A donor in a prolate valley and a magnetic field

The masses along x, y and z are 1, 1 and 10. In effective atomic units H = ½(p_x + A_x)² + ½(p_y + A_y)² + 0.05p_z² − 1/r, with A = 0.025(−y, x, 0) for a field B = 0.05. Enclose E, the lowest level with L_z = m = 0 and odd parity under z → −z, in the 3D continuum.

Bounds are rounded outwards (lower ones down, upper ones up). Gaps and percentages come from the printed numbers.

Without the attraction the spectrum starts at E₀ = 0.025, the lowest Landau level.

Lowering every inverse mass to 0.1 and dropping the harmonic term leaves a Coulomb level with n = 2, so E ≥ −1/(2·0.1·2²) ≥ −1.2500. The kinetic energy contains 0.05(p_x² + p_y² + p_z²) and 0.45(p_x² + p_y²). Each can take part of the charge, as a Coulomb problem in 3 and 2 dimensions with n ≥ 2 and 1/2. Shares in the ratio 0.4 : 0.225 give E ≥ −1/1.25 ≥ −0.8000. From above, the trial function r e^(−λr) with nℓ = 2p has ⟨H⟩ = 0.23λ² − 0.5λ + 0.0009375/λ², and λ = 1.1 gives E ≤ −0.2709.

To prove E ≥ ε, show that H − ε has no negative eigenvalue. For a share t of the kinetic energy, write H − ε = [t(p² + λ²)/2 − 1/r] + W. The bracket is diagonal in the Sturmians, which are Coulomb functions with the common exponent λ and ⟨1/r⟩ = 1. Its entries are tλn − 1, with n = radial nodes + ℓ + 1, so only the first few are negative. W is a sum of squares ‖Xψ‖². Projecting each Xψ on a few Sturmians can only lower it, and leaves a finite matrix (Bazley–Fox).

Take t = 0.1, λ = 3.6 and ε = −0.6256, so that W = 0.45|p_x − ip_y − 0.025i(x − iy)|² + 0.00003125(x² + y²) + 0.0001 in this sector, where |X|² means X†X. Drop the last term, which is positive. Let c₁ to c₈ be ψ's coefficients on (nℓ) = 2p, 3p, 4p, 4f, 5p, 5f, 6p, 6f. The bracket is nonnegative on all others, and on these it gives
  −0.28c₁² + 0.08c₂² + 0.44c₃² + 0.44c₄² + 0.8c₅² + 0.8c₆² + 1.16c₇² + 1.16c₈².
Projected on n ≤ 4, the term in |p_x − ip_y − 0.025i(x − iy)|² adds
  1.222(c₁ + 0.3839c₂ − 0.3178c₃ + 0.9581c₄ − 0.1717c₅ + 0.3402c₆ + 8.646e-4 c₇ − 0.001387c₈)²
  + 1.190(c₂ + 0.01541c₃ − 0.009264c₄ − 0.4612c₅ + 0.9136c₆ + 0.002305c₇ − 0.003696c₈)².
The term in x² + y² adds
  4.019e-6(c₁ − 1.500c₂ + 0.9487c₃ − 1.265c₄ − 0.2236c₅ + 0.4472c₆)²
  + 7.033e-6(c₂ − 1.897c₃ + 0.7228c₄ + 1.342c₅ − 1.406c₆ − 0.3381c₇ + 0.5421c₈)².
The sum has the diagonal 0.942, 1.45, 0.564, 1.56, 1.09, 1.93, 1.16, 1.16. Eliminating c₈ down to c₁ gives the pivots 1.16, 1.16, 1.93, 0.920, 1.48, 0.475, 0.554, 0.026. With no negative pivots, E ≥ −0.6256.

Now every square is projected on n ≤ N + 1 and ℓ ≤ max ℓ + 1. The upper bound is Rayleigh–Ritz's on n ≤ N, with its own λ, and both are checked in interval arithmetic.
N | max ℓ | functions | λ | t | lower | upper | gap/binding | seconds, given λ
2 | 1 | 1 | 3.5 | 0.099 | −0.64 | −0.27 | 0.88 | 0.1
3 | 2 | 2 | 3.5 | 0.099 | −0.61 | −0.27 | 0.81 | 0.09
4 | 3 | 4 | 3 | 0.099 | −0.447 | −0.354 | 0.22 | 0.08
6 | 5 | 9 | 3 | 0.095 | −0.406 | −0.381 | 0.060 | 0.1
8 | 7 | 16 | 3 | 0.093 | −0.3974 | −0.3912 | 0.015 | 0.1
11 | 10 | 30 | 3 | 0.092 | −0.39530 | −0.39363 | 0.0040 | 0.1
15 | 14 | 56 | 4 | 0.052 | −0.394619 | −0.394459 | 3.8e-4 | 0.1
21 | 18 | 108 | 4 | 0.052 | −0.3945448 | −0.3945355 | 2.2e-5 | 0.1
29 | 22 | 198 | 5 | 0.033 | −0.39453967 | −0.39453909 | 1.4e-6 | 0.2
41 | 28 | 378 | 6 | 0.023 | −0.394539340 | −0.394539312 | 6.7e-8 | 0.6
The binding energy obeys 0.419539312 ≤ E₀ − E ≤ 0.419539340, and relative gaps use its lower end. The earlier lower bounds fall short of the best upper one by 204% (heaviest mass), 96.6% (split charge) and 55% (the worked projection).

At N = 21 and ε = −0.3945448, W = 0.474|p_x − ip_y − 0.025i(x − iy)|² + 0.00001625(x² + y²) + 0.024p_z² + 0.0022448. Without the term in |p_x − ip_y − 0.025i(x − iy)|², the bound is −1.6; without x² + y², the bound is −0.394588; without p_z², the bound is −0.51.

Keeping only the lowest angular momenta, at N = 21 and the same λ, with t searched afresh:
max ℓ | its weight in ψ at N = 41 (uncertified) | lower | upper
1 | 0.7443 | −0.63 | −0.27
3 | 0.2027 | −0.449 | −0.356
5 | 0.0424 | −0.405 | −0.384
7 | 0.0084 | −0.3967 | −0.3920
9 | 0.0017 | −0.39498 | −0.39394

The best Ritz function's moments (uncertified), with the first trial's in brackets, are ⟨1/r⟩ ≈ 0.792 (0.550), ⟨x² + y²⟩ ≈ 2.63 (2.48), ⟨z²⟩ ≈ 0.807 (3.72), ⟨p_x² + p_y²⟩ ≈ 0.475 (0.484) and ⟨p_z²⟩ ≈ 3.19 (0.726).

Varying B:
B | E₀ | binding at least | at most
0.015 | 0.0075 | 0.40278 | 0.40280
0.035 | 0.0175 | 0.41245 | 0.41247
0.05 | 0.025 | 0.41953 | 0.41954
0.07 | 0.035 | 0.42875 | 0.42876

The sector's lowest level of H + gp_z² is concave in g, and its slope is the mean ⟨p_z²⟩. So the chords between lower bounds at ±g and E ≤ −0.394539312 enclose that mean.
g | lower at g | lower at −g | mean ≥ | ≤
0.01 | −0.366006814 | −0.430883928 | 2.85 | 3.64
0.002 | −0.388310825 | −0.401073802 | 3.11 | 3.27
0.0002 | −0.393903147 | −0.395178590 | 3.180 | 3.197